Bounds from concavity in the Hubbard model on the star lattice at n = 1

Spin-½ electrons move on an infinite two-dimensional lattice with sites A, B, C, D, E and F in each cell. Each cell's bonds, with the far end's cell offset in brackets, are of two types:
  α (in triangles): A–B, A–C, B–C, D–E, D–F, E–F
  β (between triangles): A–D, E–B(1,0), F–C(0,1)
Each site has three bonds.

  H = −Σ_bonds t T_ij + Σ_sites U d_i,

with T_ij = Σ_σ (c†_iσ c_jσ + h.c.), n_i = n_i↑ + n_i↓ and d_i = n_i↑ n_i↓. Here t = 1 and U = 8. There is n = 1 electron per site, and e is the ground-state energy per site. What do energy bounds at other values of U prove about w = ⟨∂H/∂U⟩ per site, in any ground state at U = 8?

Bounds on e and w are rounded outwards (lower ones down, upper ones up). Gaps come from the printed numbers.

Here w = ⟨d_i⟩, averaged over equivalent terms. The ground state at U = 8 is a trial state at any other U, so e(U) ≤ e(8) + (U − 8)w. A lower bound at a larger U therefore limits w from below, and one at a smaller U from above.

Lower bounds come from Anderson's argument. In a symmetry-averaged state equivalent terms have equal means, so one cell of H − μ Σ n_i has the same mean as any cluster operator h with the same total coefficient for each type of term. That mean is at least the lowest level of h over all particle numbers. All sites are equivalent. The coefficients are optimized on the sites A00 B00 C00 D00, and then on A00 B00 C00 D00 E00 F00 C01 B10, there with T_ij and S_i·S_j allowed on further pairs (S_i the spin at i), in 21 s a point. Sites are named by position, so B10 is site B of cell (1,0). Upper bounds are from mean-field states or strips in matrix-product states of bond dimension up to 64. The gap between the two is given relative to the energy that the upper bound gains over uncorrelated sites, filled at random so as to minimize just the on-site terms. These have energy 0.

At U = 8, with sites numbered from 1 as listed, the coefficients on four sites, at μ = 3.63, round to
  h = −5.18(T_12 + T_13)/2 − 0.82 T_23 − 3 T_14 + 35.45 d_1 + 7.22(d_2 + d_3)/2 + 5.33 d_4 − 17 n_1 − 3.19(n_2 + n_3)/2 − 1.59 n_4.
With 0, 1, 2, … electrons the lowest levels are about 0.00, −18.38, −23.19, −24.67, −24.975, −23.42, −20.72, −15.30, 4.44. The proved minimum gives e ≥ [−24.9753 + 3.63 × 6]/6 ≥ −0.533.

At U = 16, the coefficients on four sites, at μ = 6.7, round to
  h = −5.3(T_12 + T_13)/2 − 0.7 T_23 − 3 T_14 + 78.15 d_1 + 12.59(d_2 + d_3)/2 + 5.26 d_4 − 36.89 n_1 − 2.78(n_2 + n_3)/2 − 0.53 n_4.
The levels are about 0.00, −37.53, −40.83, −41.54, −41.767, −37.71, −32.30, −26.28, 15.60. The proved minimum gives e ≥ [−41.7669 + 6.7 × 6]/6 ≥ −0.262. A separate certificate, not shown, has less rounded coefficients, and its own minimum over all particle numbers gives −0.261.

The table's other lower bounds, including all those on 8 sites, come from separate certificates that are not shown. Unless stated otherwise, what follows uses the better lower bound in each row.
U | lower bound, 4 sites | lower bound, 8 sites | upper bound | gap
0 | −1.643 | −1.504 | – | –
2 | −1.219 | −1.079 | – | –
4 | −0.907 | −0.766 | −0.653 | 17%
6 | −0.685 | −0.557 | – | –
8 | −0.533 | −0.426 | −0.369 | 15%
12 | −0.355 | −0.285 | – | –
16 | −0.261 | −0.214 | −0.191 | 12%
24 | −0.169 | −0.143 | – | –
32 | −0.124 | −0.107 | – | –

The chords from U = 8 are:
  to 0: w ≤ (−0.369 + 1.504)/8 ≤ 0.142
  to 2: w ≤ (−0.369 + 1.079)/6 ≤ 0.119
  to 4: w ≤ (−0.369 + 0.766)/4 ≤ 0.100
  to 6: w ≤ (−0.369 + 0.557)/2 ≤ 0.094
  to 12: w ≥ (−0.285 + 0.369)/4 ≥ 0.021
  to 16: w ≥ (−0.214 + 0.369)/8 ≥ 0.019
  to 24: w ≥ (−0.143 + 0.369)/16 ≥ 0.014
  to 32: w ≥ (−0.107 + 0.369)/24 ≥ 0.010
So 0.021 ≤ w ≤ 0.094, from U = 12 and 6. The trial state has 0.042 (uncertified). With four sites the range is 0.013 to 0.135.

At U = 4 the best chords go to 8 and 0: w ≥ (−0.426 + 0.653)/4 ≥ 0.056 and w ≤ (−0.653 + 1.504)/4 ≤ 0.213, against 0.115 in the trial state.
At U = 16 the best chords go to 24 and 12: w ≥ (−0.143 + 0.191)/8 ≥ 0.006 and w ≤ (−0.191 + 0.285)/4 ≤ 0.024, against 0.012 in the trial state.
Thus w falls by at least 0.032 from U = 4 to 16. Concavity also fills in the table: e(10) is at least the average of −0.426 and −0.285, so at least −0.356, and at most −0.369 + 2 × (0.094) ≤ −0.181.